Testing six moments of two qubits

X, Y, Z are Pauli matrices. Does any state have these means?
  (a) ⟨X₂⟩ = −0.6, ⟨Z₁⟩ = −0.2, ⟨Z₂⟩ = 0.8, ⟨X₁X₂⟩ = −0.6, ⟨Y₁Y₂⟩ = 0, ⟨Z₁Z₂⟩ = 0
  (b) ⟨X₂⟩ = 0, ⟨Z₁⟩ = 0, ⟨Z₂⟩ = −0.2, ⟨X₁X₂⟩ = −0.6, ⟨Y₁Y₂⟩ = −1, ⟨Z₁Z₂⟩ = −0.6
  (c) ⟨X₂⟩ = 0, ⟨Z₁⟩ = 0, ⟨Z₂⟩ = 0.1, ⟨X₁X₂⟩ = 0.3, ⟨Y₁Y₂⟩ = 1, ⟨Z₁Z₂⟩ = −0.5
  (d) ⟨X₂⟩ = 1, ⟨Z₁⟩ = 0, ⟨Z₂⟩ = −0.1, ⟨X₁X₂⟩ = 1, ⟨Y₁Y₂⟩ = 0.6, ⟨Z₁Z₂⟩ = −0.6

(a) For A = x₁ + x₂·X₂ + x₃·iY₁Z₂ + x₄·iY₂ + x₅·iZ₁Y₂ with real x, every state has ⟨A†A⟩ = xᵀMx ≥ 0. Here Mᵢⱼ is the real part of ⟨Oᵢ†Oⱼ⟩, for the operators O in A:
  M₁₁ = 1; M₁₂ = ⟨X₂⟩; M₁₃ = 0; M₁₄ = 0; M₁₅ = 0
  M₂₂ = 1; M₂₃ = ⟨Y₁Y₂⟩; M₂₄ = −⟨Z₂⟩; M₂₅ = −⟨Z₁Z₂⟩
  M₃₃ = 1; M₃₄ = 0; M₃₅ = ⟨X₁X₂⟩
  M₄₄ = 1; M₄₅ = ⟨Z₁⟩
  M₅₅ = 1
With the given numbers, M = [[1, −0.6, 0, 0, 0], [−0.6, 1, 0, −0.8, 0], [0, 0, 1, 0, −0.6], [0, −0.8, 0, 1, −0.2], [0, 0, −0.6, −0.2, 1]]. No principal 2 × 2 minor is negative. Completing squares,
  5xᵀMx = (1/5)(5x₁ − 3x₂)² + (1/5)(4x₂ − 5x₄)² + (1/5)(5x₃ − 3x₅)² + (1/80)(−5x₄ + 16x₅)² − (5/16)x₄².

The squared forms are independent, so a negative coefficient makes xᵀMx negative for some x, and no state has these means. For example, A = 2 + 4X₂ + iY₁Z₂ + 3iY₂ + iZ₁Y₂ demands 31 + 16⟨X₂⟩ + 8⟨Y₁Y₂⟩ − 24⟨Z₂⟩ − 8⟨Z₁Z₂⟩ + 2⟨X₁X₂⟩ + 6⟨Z₁⟩ ≥ 0, but 31 + 16·(−0.6) − 24·0.8 + 2·(−0.6) + 6·(−0.2) = −0.2.

(b) With the given numbers, M = [[1, 0, 0, 0, 0], [0, 1, −1, 0.2, 0.6], [0, −1, 1, 0, −0.6], [0, 0.2, 0, 1, 0], [0, 0.6, −0.6, 0, 1]]. Completing squares,
  5xᵀMx = 5x₁² + (1/5)(x₂ + 5x₄)² + (1/5)(−5x₂ + 5x₃ − 3x₅)² + (16/5)x₅² − (1/5)x₂².

No state has these means: A = 3X₂ + 3iY₁Z₂ − iY₂ demands 19 + 18⟨Y₁Y₂⟩ + 6⟨Z₂⟩ ≥ 0, but 19 + 18·(−1) + 6·(−0.2) = −0.2.

(c) With the given numbers, M = [[1, 0, 0, 0, 0], [0, 1, 1, −0.1, 0.5], [0, 1, 1, 0, 0.3], [0, −0.1, 0, 1, 0], [0, 0.5, 0.3, 0, 1]]. Completing squares,
  10xᵀMx = 10x₁² + (1/10)(−x₂ + 10x₄)² + (1/10)(10x₂ + 10x₃ + 3x₅)² + (1/910)(20x₂ + 91x₅)² − (491/910)x₂².

No state has these means: A = 3X₂ − 3iY₁Z₂ − iZ₁Y₂ demands 19 − 18⟨Y₁Y₂⟩ + 6⟨Z₁Z₂⟩ + 6⟨X₁X₂⟩ ≥ 0, but 19 − 18 + 6·(−0.5) + 6·0.3 = −0.2.

(d) With the given numbers, M = [[1, 1, 0, 0, 0], [1, 1, 0.6, 0.1, 0.6], [0, 0.6, 1, 0, 1], [0, 0.1, 0, 1, 0], [0, 0.6, 1, 0, 1]]. Completing squares,
  10xᵀMx = 10(x₁ + x₂)² + (1/10)(x₂ + 10x₄)² + (2/5)(3x₂ + 5x₃ + 5x₅)² − (37/10)x₂².

No state has these means: A = 2 − 2X₂ + iY₁Z₂ + iZ₁Y₂ demands 10 − 8⟨X₂⟩ − 4⟨Y₁Y₂⟩ + 4⟨Z₁Z₂⟩ + 2⟨X₁X₂⟩ ≥ 0, but 10 − 8 − 4·0.6 + 4·(−0.6) + 2 = −0.8.